Laser alignment of silanethione at 20 GW/cm²

Treat silanethione (SMILES [SiH2]=S) as a rigid rotor with polarizabilities 10.08, 6.79 and 6.03 Å³ along its principal axes of inertia a, b and c (B3LYP/def2-TZVPPD), in a linearly polarized, nonresonant laser. With no angular momentum about the polarization, a state is a function of the polarization's direction n = (x, y, z) in that frame. In GHz, with L = −i n×∇ on the unit sphere, rounded rotational constants, a coupling of 0.3163 per Å³·GW/cm² and an isotropic shift dropped,

H = 170.8 L_x² + 7.971 L_y² + 7.616 L_z² − 25.6x² − 4.8y².

Ignoring nuclear spin, bound the ground level E, the distance δ to the lowest level that is odd under n → −n, and the alignment ⟨x²⟩. All claims are about this model, not about experiment.

Bounds, including derived ones, are rounded outwards (lower ones down, upper ones up). Percentages come from the printed numbers.

Write X = x², Y = y² and Z = z², so that X + Y + Z = 1. Since ‖(iL_x − w·yz)ψ‖² ≥ 0, L_x² ≥ w(Z − Y) − w²YZ for any real w, and cyclically for the other axes. The choices w = (−0.012, 0.998, −0.987) give

170.8 L_x² ≥ −2.0496(Z − Y) − 0.0245952YZ,
7.971 L_y² ≥ 7.955058(X − Z) − 7.939147884ZX,
7.616 L_z² ≥ −7.516992(Y − X) − 7.419271104XY,

so H ≥ U ≈ −10.128X − 10.2674Y − 10.0047Z − 0.0246YZ − 7.9391ZX − 7.4193XY. A quadratic on a triangle is lowest at a corner, or at a stationary point of an edge or of the inside. The corners give −10.1280, −10.2674 and −10.0047, and the stationary points −12.0516 at (0.508, 0, 0.492), −12.0531 at (0.491, 0.509, 0) and −12.0535 at (0.496, 0.356, 0.148). Hence E ≥ −12.054, where the potential alone gives −25.6.

The table shows what each square is worth, with the other w's optimized again. If the w's add to zero, U is the local energy of the exponential of a quadratic form, as in Barta's method. Slack is the distance to the best upper bound below, −11.2417704, relative to the zero-point energy 14.4.

choice | bound | slack
all three free | −12.054 | 5.6%
sum zero: (−0.012, 1, −0.988) | −12.056 | 5.7%
without 170.8 L_x² | −12.137 | 6.2%
without 7.971 L_y² | −14.39 | 22%
without 7.616 L_z² | −14.28 | 21%

Here the third free parameter gains almost nothing over Barta's form.

From above, a constant has energy −30.4/3, so E ≤ −10.133, too high by 7.7% of the zero-point energy. To converge, keep the spherical harmonics of one parity up to degree J (Ritz's upper bound), and among the rest replace the potential by −25.6. That lowers H and leaves only degree J + 2 coupled, while higher degrees lie above 7.616(J + 4)(J + 5) − 25.6.

J (even, odd) | E | odd level | δ | time
0, 1 | [−11.6, −10.1] | [−1.27, −0.73] | [8.8, 10.9] | 10 ms
2, 3 | [−11.2423, −11.2360] | [−1.19324, −1.19229] | [10.0427, 10.0501] | 10 ms
4, 5 | [−11.2417746, −11.2417704] | [−1.19318617, −1.19318582] | [10.0485, 10.0486] | 20 ms

This passes the three squares at J = 0. Without the laser δ would be 15.587, so it is now 0.64 of that. E is concave in the coefficient 25.6 of −x², with slope −⟨x²⟩. It is at least −11.1125 at 25.3 and −11.37146 at 25.9, and at most −11.24177 midway. So (−11.1125 + 11.24177)/0.3 ≤ ⟨x²⟩ ≤ (−11.24177 + 11.37146)/0.3, and the a axis of silanethione has 0.4309 ≤ ⟨x²⟩ ≤ 0.4323. The last Ritz state has means (0.432, 0.285, 0.284) for (X, Y, Z), uncertified.

Gaps and ratios use the printed bounds unless stated. Intermediate decimals and uncertified values are each rounded from full precision.